Bound states of a network with five attractive vertices and three leads

The wires are AB, BC, CE, DF, GJ, JK of length 1; BD, EH, EI, FG, GI of length 2. Half-infinite leads start at A, E and G. A continuous ψ has the energy ∫ψ′² + Σαψ(vertex)², with α = −2 at D, I and K; α = −1 at C and F; α = 0 at B and G; α = 1 at A, E, H and J. Count the levels λ = −κ² below the continuum, and bound them.

Bounds on λ and κ are rounded outwards (lower ones down, upper ones up), and for the supersolution κ coth κℓ is rounded down and κ/sinh κℓ up. Percentages come from the printed bounds, and are rounded up.

For given vertex values, named after the vertices, the least energy is approached with ψ linear on the wires and nearly constant on the leads:

2A² + 5B²/2 + C² − D²/2 + 3E² + F²/2 + 2G² + 3H²/2 − I² + 3J² − K² − 2AB − 2BC − BD − 2CE − 2DF − EH − EI − FG − GI − 2GJ − 2JK
= 2(A − B/2)² + (3/2)(H − E/3)² − (K + J)² + 4(J − G/4)² + 2(B − C/2 − D/4)² + (1/2)(C − D/2 − 2E)² − (3/4)(D + 2E/3 + 4F/3)² + (7/6)(E + 4F/7 − 3I/7)² + (61/42)(F − 21G/61 + 12I/61)² + (385/244)(G − 14I/55)² − (151/110)I².

With three negative squares, there are exactly three negative levels.

Cutting every wire at its midpoint lowers all levels, and forcing ψ = 0 at a vertex's neighbours raises the lowest. Either way, each attractive vertex is left at the centre of a star, whose κ solves one equation.

vertex | cut star | pinned star
C | κ[2 tanh(κ/2)] = 1, κ ≤ 1.044 | unbound: Σ1/ℓ = 2 ≥ 1
D | κ[tanh(κ/2) + tanh(κ)] = 2, κ ≤ 1.362 | κ[coth(κ) + coth(2κ)] = 2, κ ≥ 0.742
F | κ[tanh(κ/2) + tanh(κ)] = 1, κ ≤ 0.888 | unbound: Σ1/ℓ = 3/2 ≥ 1
I | κ[2 tanh(κ)] = 2, κ ≤ 1.2 | κ[2 coth(2κ)] = 2, κ ≥ 0.957
K | κ[tanh(κ/2)] = 2, κ ≤ 2.4 | κ[coth(κ)] = 2, κ ≥ 1.91

So −5.76 ≤ λ₁ ≤ −3.64.

For given vertex values, the least energy plus κ²∫ψ² is a quadratic form. Its matrix Q has the diagonal α + κ×(leads) + Σκ coth κℓ and the off-diagonals −κ/sinh κℓ. At κ = 1.99, (κ coth κℓ, κ/sinh κℓ) is (2.065, 0.555) for ℓ = 1; (1.991, 0.075) for ℓ = 2. Rounded down and applied to (1, 1, 1, 1, 1, 1, 1, 1, 1, 6, 52), Q gives

A: 5.055×1 − 0.555×1 = 4.5
B: 6.121×1 − 0.555×(1 + 1) − 0.075×1 = 4.936
C: 3.130×1 − 0.555×(1 + 1) = 2.02
D: 2.056×1 − 0.075×1 − 0.555×1 = 1.426
E: 9.037×1 − 0.555×1 − 0.075×(1 + 1) = 8.332
F: 3.056×1 − 0.555×1 − 0.075×1 = 2.426
G: 8.037×1 − 0.075×(1 + 1) − 0.555×6 = 4.557
H: 2.991×1 − 0.075×1 = 2.916
I: 1.982×1 − 0.075×(1 + 1) = 1.832
J: 5.130×6 − 0.555×(1 + 52) = 1.365
K: 0.065×52 − 0.555×6 = 0.05

Such a positive vector with no negative row (a supersolution) makes Q positive semidefinite, so λ₁ ≥ −3.9601. In general Q has one negative pivot for each level below −κ². Take the pivots from A to K.

At κ = 1.985 they are 5.05, 6.05, 3.07, 2.05, 8.92, 2.90, 8.02, 2.99, 1.97, 5.08, 0.00059, and at 1.984 the negative one is K's −0.00038, so −3.9403 ≤ λ₁ ≤ −3.9362.
At κ = 1.089 they are 3.46, 3.65, 1.55, 0.465, 5.25, 0.016, 0.674, 2.10, 0.096, 1.39, −1.12, and at 1.088 the negative ones are G's −3.2 and K's −0.81, so −1.1860 ≤ λ₂ ≤ −1.1837.
At κ = 0.978 they are 3.28, 3.39, 1.38, 0.291, 4.78, −1.21, 4.38, 2.00, 0.0011, 0.725, −1.71, and at 0.977 the negative ones are F's −1.2, I's −0.00075 and K's −0.80, so −0.9565 ≤ λ₃ ≤ −0.9545.

Against those upper bounds, κ² of the deepest cut stars overstates the binding energies by at most 47%, 57% and 51%, and the supersolution, with κ set just above the numerical ground state's, overstates the first by at most 0.61%.